Bounds on the spin states of a ligand-centred triangle of ions of spin 3/2, 1/2 and 1/2, with a hole

The cluster has seven orbitals and eight electrons, with model parameters in eV:
- ion A: orbitals d₁, d₂ and d₃ at ε = −9.8; U = 5, J = 0.8
- ions B and C: orbital d₁ at ε = −3; U = 5
- ligand L: orbitals x and y at ε = 0; no interaction
Each atom has Σ εᵢnᵢ + U Σ nᵢ↑nᵢ↓, plus Kanamori's (U − 5J/2)nᵢnⱼ − 2J Sᵢ·Sⱼ + J(c†ᵢ↑c†ᵢ↓cⱼ↓cⱼ↑ + h.c.) for each pair of its orbitals. The hopping −t Σσ (c†ᵢσ cⱼσ + h.c.) has t = 1.5 for A(d₁)–L(x); t = −0.75 for B(d₁)–L(x) and C(d₁)–L(x); t = 1.3 for B(d₁)–L(y); t = −1.3 for C(d₁)–L(y).

E(S) is this finite model's lowest energy with total spin S, measured from −27.6 eV, the rounded minimum without hopping. Which spin is lowest, and how much of the Hilbert space does a proof need?

Bounds are rounded outwards (lower ones down, upper ones up, after a tiny safety margin that can shift even round values). Unless stated otherwise, differences and percentages come from the printed numbers.

Write n(s) for an atom with n electrons and spin s. The atomic multiplets used below are
- A: 2(1) at −17; 3(3/2) at −21.6; 3(1/2) at −19.2; 4(1) at −19.6
- B and C: 0(0) at 0; 1(1/2) at −3; 2(0) at −1
- L: 0 for any filling

Sort the states of spin S into classes by the multiplet on each atom, merging classes that differ by a symmetry of the bond pattern. If a state's parts have lengths xₖ, then ⟨H⟩ ≥ Σ fₖxₖ² − 2Σ τₖₗxₖxₗ, where fₖ is class k's atomic energy and τₖₗ, for l < k, is the norm of the hopping between two classes. So this comparison matrix's lowest eigenvalue bounds E(S) from below. H also conserves the parity of the electron count in each of {A(d₁), B(d₁), C(d₁), L(x), L(y)}, A(d₂) and A(d₃), so each parity sector can have its own matrix, and E(S) is at least the least of their bounds. Numerically a lowest state lies in (even, odd, odd) for S = 1 and 3. There the matrix has 33 classes for S = 1 and three classes for S = 3, of which the table lists the main ones.

class | A B C L | f | τ to earlier rows, S = 1 | τ to earlier rows, S = 3 | x² at the bound, S = 1 | true weight
1 | 3(3/2) 1(1/2) 1(1/2) 3(1/2) | 0 | – | – | 0.211 | 0.324
2 | 3(3/2) 2(0) 1(1/2) 2(0) | 2 | 2.46 to 1 | no such state | 0.086 | 0.113
3 | 3(3/2) 2(0) 1(1/2) 2(1) | 2 | 1.84 to 1 | 1.84 to 1 | 0.080 | 0.109
4 | 4(1) 1(1/2) 1(1/2) 2(0) | 2 | 1.73 to 1 | no such state | 0.066 | 0.051
5 | 4(1) 1(1/2) 1(1/2) 2(1) | 2 | 1.50 to 1 | 1.50 to 1 | 0.091 | 0.081
6 | 3(1/2) 1(1/2) 1(1/2) 3(1/2) | 2.4 | 1.22 to 4, 1.50 to 5 | no such state | 0.070 | 0.012
7 | 3(3/2) 1(1/2) 0(0) 4(0) | 3 | 2.37 to 1 | no such state | 0.031 | 0.056
8 | 3(3/2) 2(0) 2(0) 1(1/2) | 4 | 1.99 to 2, 2.25 to 3 | no such state | 0.023 | 0.038
9 | 4(1) 2(0) 1(1/2) 1(1/2) | 4 | 1.50 to 2, 1.73 to 3, 1.84 to 4, 2.60 to 5 | no such state | 0.108 | 0.092
10 | 3(1/2) 2(0) 1(1/2) 2(0) | 4.4 | 2.46 to 6, 1.50 to 9 | no such state | 0.030 | 0.004
11 | 3(1/2) 2(0) 1(1/2) 2(1) | 4.4 | 1.84 to 6, 1.22 to 9 | no such state | 0.024 | 0.007
12 | 3(3/2) 2(0) 0(0) 3(1/2) | 5 | 1.50 to 2, 1.84 to 3, 1.50 to 7 | no such state | 0.020 | 0.024
13 | 4(1) 1(1/2) 0(0) 3(1/2) | 5 | 1.84 to 4, 2.60 to 5, 1.50 to 7 | no such state | 0.037 | 0.029
14 | 2(1) 2(0) 1(1/2) 3(1/2) | 6.6 | 1.50 to 2, 1.73 to 3, 1.50 to 10, 1.22 to 11 | no such state | 0.024 | 0.012
the rest | … | … | … | … | 0.099 | 0.048

With their entries unrounded, the whole matrices' lowest eigenvalues are at least −6.082 and −1.575. Next, keep all states below a cut in f. Alone they give an upper bound. Keeping their coupling to the rest, whose own block is replaced by floors from its comparison matrix, gives a lower bound. For S = 1 the cuts keep 6, 76, 261 and 540 of 588 states. The last row is a verified diagonalization, and the others took 3.2 s in all.

method | E(0) | E(1) | E(2) | E(3)
classes by charge alone | ≥ −5.043 | ≥ −5.280 | ≥ −4.697 | ≥ −1.575
classes by multiplet | ≥ −5.645 | ≥ −6.780 | ≥ −5.353 | ≥ −1.575
classes by multiplet and parity | ≥ −4.584 | ≥ −6.082 | ≥ −5.180 | ≥ −1.575
cut at 1 eV | [−4.584, 0.001] | [−6.082, 0.001] | [−5.180, 0.001] | [−1.093, 0.001]
cut at 3 eV | [−4.584, −1.774] | [−5.909, −2.258] | [−3.786, −2.163] | [−1.093, −1.092]
cut at 6 eV | [−3.618, −2.608] | [−4.623, −3.851] | [−3.552, −3.521] | [−1.093, −1.092]
cut at 10 eV | [−2.806, −2.805] | [−4.226, −4.225] | [−3.552, −3.551] | [−1.093, −1.092]
all states | [−2.8056, −2.8055] | [−4.2258, −4.2257] | [−3.5517, −3.5516] | [−1.0929, −1.0928]

For S = 1 the multiplet bound in the sector shown misses the last row's upper end by 1.8563 eV, or 44% of |E(1)|, which measures the gain from hopping. Making the true state's couplings between classes all negative accounts for 0.1% of the unrounded slack; that part is interference around loops of classes. Finer classes needn't help: for S = 0, 1 and 2, splitting the charge classes by multiplet lowers the bound. The ground state is a triplet, and the quintet is 674.0 to 674.2 meV higher. Given its upper bound, the rows down to the cut at 6 eV already exclude the other spins shown.

With every hopping scaled, the bound by multiplet and parity and a numerical eigenvector give these brackets.

factor | E(0) | E(1) | E(2) | E(3) | width/|E(1)|
0.25 | [−0.266, −0.232] | [−0.579, −0.393] | [−0.565, −0.366] | [−0.163, −0.100] | 47%
0.5 | [−1.122, −0.857] | [−2.031, −1.378] | [−1.871, −1.239] | [−0.552, −0.358] | 47%
1.5 | [−8.743, −5.856] | [−10.610, −7.552] | [−8.744, −6.112] | [−2.697, −1.933] | 40%
2 | [−13.317, −9.324] | [−15.273, −11.047] | [−12.388, −8.759] | [−3.850, −2.810] | 38%